Smearing bounds for a quantum plasma of two species

Point charges Z fill space on a rigid background of charge density −3/(4πr_s³), with Coulomb forces, in Hartree units. We bound the ground-state energy per particle, ε, at r_s = 0.08, 1.5, 5 and 30.

Species | Fixed share | Z | Mass | Statistics
A | 0.1 | 1 | 1 | Bose
B | 0.9 | 2 | 3 | Bose

Bounds are rounded outwards (lower ones down, upper ones up), and each species' trial energy is rounded up. Gaps come from the printed numbers.

Following Lieb and Narnhofer, smear each charge over a radius R, with a share Q(y) of it within yR. By Newton's theorem that lowers the repulsion, and with the self-energies Z²α/R added the electrostatic energy is positive. Here α = (1 + ∫₀¹Q²/y² dy)/2. The background costs ZβR²/(2r_s³) more, with β = ∫₀¹y² dQ. The best R = r_s∛(Zα/β) bounds the potential energy by −cZ^(5/3)/r_s, where c = (3/2)∛(α²β).

(a) The density ∝ y²(1 + 3y²)(1 − y⁵) has Q = (28/39)y⁵ + (20/13)y⁷ − (14/39)y¹⁰ − (35/39)y¹², so Q²/y² = (784/1521)y⁸ + (1120/507)y¹⁰ + (400/169)y¹² − (784/1521)y¹³ − (280/117)y¹⁵ − (1400/507)y¹⁷ + (196/1521)y¹⁸ + (980/1521)y²⁰ + (1225/1521)y²². Then 2α = 1 + 784/13689 + 1120/5577 + 400/2197 − 56/1521 − 35/234 − 700/4563 + 196/28899 + 140/4563 + 1225/34983 = 2006597075/1710878598, and β = 20/39 + 140/117 − 35/117 − 10/13 = 25/39. So ∛(α/β) = 0.9708 and c ≤ 0.9062.

(b) The density ∝ y²(1 + 2y)(1 − y)² has Q = (28/3)y⁵ − 20y⁷ + (35/3)y⁸, so Q²/y² = (784/9)y⁸ − (1120/3)y¹⁰ + (1960/9)y¹¹ + 400y¹² − (1400/3)y¹³ + (1225/9)y¹⁴. Then 2α = 1 + 784/81 − 1120/33 + 490/27 + 400/13 − 100/3 + 245/27 = 16190/11583, and β = 20/3 − 140/9 + 28/3 = 4/9. So ∛(α/β) = 1.163 and c ≤ 0.9015.

(c) The density ∝ y(1 + 2y²)(1 − y³) has Q = (63/55)y⁴ + (84/55)y⁶ − (36/55)y⁷ − (56/55)y⁹, so Q²/y² = (3969/3025)y⁶ + (10584/3025)y⁸ − (4536/3025)y⁹ + (7056/3025)y¹⁰ − (13104/3025)y¹¹ + (1296/3025)y¹² − (9408/3025)y¹³ + (4032/3025)y¹⁴ + (3136/3025)y¹⁶. Then 2α = 1 + 567/3025 + 1176/3025 − 2268/15125 + 7056/33275 − 1092/3025 + 1296/39325 − 672/3025 + 1344/15125 + 3136/51425 = 45518256/36768875, and β = 42/55 + 63/55 − 28/55 − 504/605 = 343/605. So ∛(α/β) = 1.030 and c ≤ 0.9017.

The uniform ball has α = β = 3/5 and c = 9/10, the best of these. Here ⟨Z^(5/3)⟩ = 0.1 + 0.9 × 3.1748 = 2.9573, which one radius for all would raise to ∛(⟨Z²⟩²⟨Z⟩) = ∛(3.7² × 1.9) = 2.9629. The kinetic energy is dropped. From above, bosons take a Bogoliubov state or a bcc crystal of Gaussians. The species are either mixed but independent, or apart in neutral domains, and the table has each one's energy per particle.

r_s | 0.08 | 1.5 | 5 | 30
ε ≥, uniform balls of one radius | −33.34 | −1.778 | −0.5334 | −0.08889
ε ≥, (a) | −33.50 | −1.787 | −0.5360 | −0.08934
ε ≥, (b) | −33.33 | −1.778 | −0.5333 | −0.08887
ε ≥, (c) | −33.34 | −1.778 | −0.5334 | −0.08889
ε ≥, uniform balls with R ∝ ∛Z | −33.27 | −1.775 | −0.5324 | −0.08872
A mixed | −1.09 (Bogoliubov) | −0.082 (Bogoliubov) | −0.0363 (crystal) | −0.00909 (crystal)
B mixed | −11.71 (Bogoliubov) | −1.214 (crystal) | −0.4517 (crystal) | −0.08585 (crystal)
ε ≤, mixed | −10.64 | −1.100 | −0.4101 | −0.07817
A apart | −2.43 (Bogoliubov) | −0.204 (Bogoliubov) | −0.0668 (Bogoliubov) | −0.02072 (crystal)
B apart | −11.90 (Bogoliubov) | −1.230 (crystal) | −0.4589 (crystal) | −0.08734 (crystal)
ε ≤, apart | −10.95 | −1.127 | −0.4196 | −0.08067
best gap/(0.9⟨Z^(5/3)⟩/r_s) | 67% | 37% | 21% | 9.1%